Bounds on the lowest ²A₁ and ⁴B₂ levels of three electrons on charges 1, 3/2, 1, 1 and 1 (centred square, R = 2 bohr)

Three electrons move in the continuum around fixed point charges: X(2), X(3), X(4) and X(5) go round a square, at a distance R from X(1) at its centre, where R = 2. In atomic units Ĥ = h₁ + h₂ + h₃ + 1/r₁₂ + 1/r₁₃ + 1/r₂₃, with h = −∇²/2 − 1/r_X(1) − (3/2)/r_X(2) − 1/r_X(3) − 1/r_X(4) − 1/r_X(5). Energies omit the Coulomb energy among the centres, 3·1/2 + (3/2)/2 + 2·1/2.828 + 2·(3/2)/2.828 + 1/4 + (3/2)/4 ≈ 4.643. The point group is C2v, with X(1) at (0, 0, −0.18), X(2) at (0, 0, 1.82), X(3) at (0, 2.00, −0.18) and X(4) at (0, 0, −2.18) and the others placed by symmetry. In each of the sectors ²A₁ (totally symmetric) and ⁴B₂ (transforming like y), the levels are E₀ ≤ E₁ ≤ …, with each multiplet counted once. Enclose E₀.

Bounds are rounded outwards (lower ones and ρ down, upper ones up). Percentage gaps come from the printed numbers.

The simplest bound unites the centres. With the hydrogen-like g_A = −∇²/2 − 5.5/r_A, h = (2/11)g_X(1) + (3/11)g_X(2) + (2/11)g_X(3) + (2/11)g_X(4) + (2/11)g_X(5), so dropping the repulsion and filling each g's shells gives at least −34.03125 for doublets (1s² 2s) and −22.6875 for quartets (1s 2s 2p). The states of h below −0.797 are counted by the eigenvalues above 1 of its Birman–Schwinger kernel. Expanding that in 1425 Sturmians, with a bound on the rest, shows that eigenvalue number 24 is at most 0.98, so there are only 23: 10×a₁ + 6×b₂ + 5×b₁ + 2×a₂. Gaussian orbitals |i⟩ approximate those, and b₁ + a₂ + 3×a₁ + 3×b₂ more allow for correlation. Bounds on their residuals prove h ≥ Σ eᵢ|i⟩⟨i| − 0.797(1 − P), where P projects on all 31. These are the main ones used below, with their radius about the centre of charge, their mean inverse distance from each kind of centre (which shows where they sit) and their e:

orbital | √⟨r²⟩ | ⟨1/r_X(1)⟩ | ⟨1/r_X(2)⟩ | ⟨1/r_X(3)⟩ | ⟨1/r_X(4)⟩ | e
1a₁ | 1.55 | 0.94 | 0.89 | 0.47 | 0.40 | −2.8177
2a₁ | 1.93 | 0.71 | 1.05 | 0.42 | 0.50 | −2.3914
1b₂ | 2.11 | 0.56 | 0.40 | 0.72 | 0.37 | −2.1107
3a₁ | 2.36 | 0.55 | 0.44 | 0.43 | 0.98 | −1.8550
4a₁ | 2.4 | 0.73 | 0.39 | 0.64 | 0.38 | −1.7251
1b₁ | 2.2 | 0.56 | 0.44 | 0.40 | 0.37 | −1.6903
2b₂ | 2.7 | 0.42 | 0.47 | 0.40 | 0.35 | −1.4018
1a₂ | 2.9 | 0.40 | 0.33 | 0.39 | 0.31 | −1.2376

Without repulsion a configuration has its bare energy, the sum of its e. Bazley's projection restores part of the repulsion: by Cauchy–Schwarz, 1/r₁₂ is at least the operator that is (Q r₁₂ Q)⁻¹ on a set Q of orbital pairs and 0 elsewhere. One use of it is to split Ĥ into pairs, as half the sum of hᵢ + hⱼ + 2/rᵢⱼ. Each term is then above −4.428 (³A₁) as a triplet and −4.567 (¹A₁) as a singlet. That gives (3/4)(−4.428 − 4.567) ≥ −6.747 for doublets, which have on average 3/2 pairs of each kind, and (3/2)(−4.428) ≥ −6.642 for quartets, whose three pairs are all triplets. With the three projected repulsions kept together, a state with an electron outside P is only known to lie above the other two electrons' bound plus that electron's −0.797. That is a ceiling on the bounds, at −5.047 − 0.797 = −5.844 for doublets and −4.803 − 0.797 = −5.600 for quartets. With all pairs in Q, the sectors with the lowest bounds are:

sector | lowest configuration | bare | configurations | E₀ ≥
²A₁ | (1a₁)² 2a₁ | −2.8177 − 2.8177 − 2.3914 = −8.0268 | 2690 | −6.525
²B₂ | (1a₁)² 1b₂ | −2.8177 − 2.8177 − 2.1107 = −7.7461 | 2634 | −6.346
²B₁ | (1a₁)² 1b₁ | −2.8177 − 2.8177 − 1.6903 = −7.3257 | 2326 | −5.937
²A₂ | (1a₁)² 1a₂ | −2.8177 − 2.8177 − 1.2376 = −6.8730 | 2270 | ceiling
⁴B₂ | 1a₁ 2a₁ 1b₂ | −2.8177 − 2.3914 − 2.1107 = −7.3198 | 1182 | −6.154
⁴A₁ | 1a₁ 2a₁ 3a₁ | −2.8177 − 2.3914 − 1.8550 = −7.0641 | 1150 | −5.948
⁴B₁ | 1a₁ 2a₁ 1b₁ | −2.8177 − 2.3914 − 1.6903 = −6.8994 | 1073 | −5.725
⁴A₂ | 1a₁ 1b₂ 1b₁ | −2.8177 − 2.1107 − 1.6903 = −6.6187 | 1090 | ceiling

The next bare energies in ²A₁ are 1a₁ (2a₁)² at −7.6005, (1a₁)² 3a₁ at −7.4904 and (1a₁)² 4a₁ at −7.3605. The next bare energies in ⁴B₂ are 1a₁ 1b₂ 3a₁ at −6.7834, 1a₁ 1b₂ 4a₁ at −6.6535 and 1a₁ 2a₁ 2b₂ at −6.6109. With Q limited to pairs of the lowest orbitals (34 s in all), the ceiling and the first two levels' bounds are:

orbitals | ²A₁ ceiling | E₀ ≥ | E₁ ≥ | ⁴B₂ ceiling | E₀ ≥ | E₁ ≥
2 | −5.886 | −7.040 | −6.944 | −5.726 | −6.941 | −6.784
3 | −5.881 | −6.939 | −6.809 | −5.627 | −6.413 | −6.283
4 | −5.878 | −6.806 | −6.582 | −5.619 | −6.283 | −6.224
6 | −5.863 | −6.573 | −6.319 | −5.614 | −6.219 | −6.196
9 | −5.860 | −6.565 | −6.263 | −5.612 | −6.184 | −5.926
13 | −5.856 | −6.552 | −6.247 | −5.607 | −6.171 | −5.885
23 | −5.853 | −6.546 | −6.240 | −5.605 | −6.167 | −5.701
27 | −5.847 | −6.533 | −6.228 | −5.601 | −6.162 | −5.699
31 | −5.844 | −6.525 | −6.221 | −5.600 | −6.154 | −5.691

For a normalized ψ of K symmetrized correlated Gaussians, λ = ⟨Ĥ⟩ is an upper bound and r = (Ĥ − λ)ψ is the residual. If λ < ρ ≤ E₁, then (Ĥ − E₀)(Ĥ − ρ) ≥ 0, which gives Temple's E₀ ≥ λ − ‖r‖²/(ρ − λ). Even with half its kinetic energy, h is certified to stay above −4.5. So with T the electrons' kinetic energy and any s > 0, Ĥ + c ≥ (T + s)/2 for c = 13.5 + s/2. Dividing the product by Ĥ + c discounts the residual's short wavelengths, and gives the weighted bound E₀ ≥ λ − μ(ρ + c)/(ρ − λ) for a certified μ ≥ 2⟨r|(T + s)⁻¹|r⟩. Both norms are rounded up far enough to cover the rounding of λ.

²A₁ has ρ = −6.221, s = 2 and c = 14.5:

K | λ | ‖r‖² | μ | Temple's bound | weighted bound | seconds
4 | −6.329 | 2.42 | 0.201 | −28.8 | −21.738 | 0.3
8 | −6.404 | 1.94 | 0.119 | −17.1 | −11.788 | 0.7
16 | −6.443 | 1.40 | 0.0639 | −12.75 | −8.827 | 2.0
32 | −6.468 | 1.03 | 0.0298 | −10.64 | −7.467 | 5.5
64 | −6.479 | 0.674 | 0.0120 | −9.10 | −6.865 | 19
128 | −6.483 | 0.409 | 0.00383 | −8.05 | −6.605 | 72
256 | −6.4847 | 0.237 | 0.00120 | −7.384 | −6.5224 | 280

In the last row ρ − λ = 0.2637, so the weighted bound subtracts 0.00120·8.279/0.2637 ≤ 0.0377.

⁴B₂ has ρ = −5.691, s = 2 and c = 14.5:

K | λ | ‖r‖² | μ | Temple's bound | weighted bound | seconds
4 | −6.038 | 2.28 | 0.143 | −12.61 | −9.669 | 0.2
8 | −6.091 | 1.64 | 0.0697 | −10.20 | −7.626 | 0.4
16 | −6.118 | 1.16 | 0.0352 | −8.84 | −6.845 | 1.2
32 | −6.131 | 0.758 | 0.0144 | −7.86 | −6.420 | 3.8
64 | −6.1365 | 0.523 | 0.00490 | −7.32 | −6.2334 | 16
128 | −6.1384 | 0.296 | 0.00151 | −6.801 | −6.1682 | 67
256 | −6.13891 | 0.136 | 0.000372 | −6.443 | −6.14623 | 290

In the last row ρ − λ = 0.44791, so the weighted bound subtracts 0.000372·8.809/0.44791 ≤ 0.00732.

Here are the lower bounds together. In brackets is each one's gap to the best upper bound, relative to the ionization energy (the ion's ground energy, from a separate trial function, less this level's upper bound: −5.026 + 6.484 = 1.458 for ²A₁) and the mean electron repulsion (1.104 for ⁴B₂).

method | ²A₁ | ⁴B₂
united centres | −34.032 (1889%) | −22.688 (1499%)
bare | −8.0268 (106%) | −7.3198 (107%)
pairs | −6.747 (18%) | −6.642 (46%)
Bazley, 31 orbitals | −6.525 (2.8%) | −6.154 (1.4%)
Temple | −7.384 (62%) | −6.443 (28%)
weighted | −6.5224 (2.6%) | −6.14623 (0.66%)
E₀ ∈ | [−6.5224, −6.4847] | [−6.14623, −6.13891]

⁴B₂ − ²A₁ is in [0.33847, 0.38349], and the first row whose bound on ⁴B₂ proves that order is "Bazley, 31 orbitals". Adding at least 4.642 for the centres puts ²A₁ above −1.881, at least 0.244 above separated centres with one 1s electron on a charge 3/2, one 1s electron on a charge 1 and one 1s electron on another charge 1 (−9/8 − 1/2 − 1/2 = −2.125). Adding at least 4.642 for the centres puts ⁴B₂ above −1.505, at least 0.620 above separated centres with one 1s electron on a charge 3/2, one 1s electron on a charge 1 and one 1s electron on another charge 1. The lowest doublet is ²A₁, as the same methods give ²B₂ ≥ −6.346, ²B₁ ≥ −5.937 and at least −5.844 in every other sector. The lowest quartet is ⁴B₂, as the same methods give ⁴A₁ ≥ −5.948, ⁴B₁ ≥ −5.725 and at least −5.600 in every other sector. The last trial functions have these means, which are not bounds (Σ runs over the electrons or their pairs, and equivalent centres are averaged):

state | kinetic energy | r₁₂ | Σ1/rᵢⱼ | Σ1/r_X(1) | Σ1/r_X(2) | Σ1/r_X(3) | Σ1/r_X(4)
²A₁ | 2.291 | 2.73 | 1.346 | 2.254 | 2.407 | 1.386 | 1.485
⁴B₂ | 2.597 | 3.04 | 1.104 | 1.960 | 2.247 | 1.601 | 1.308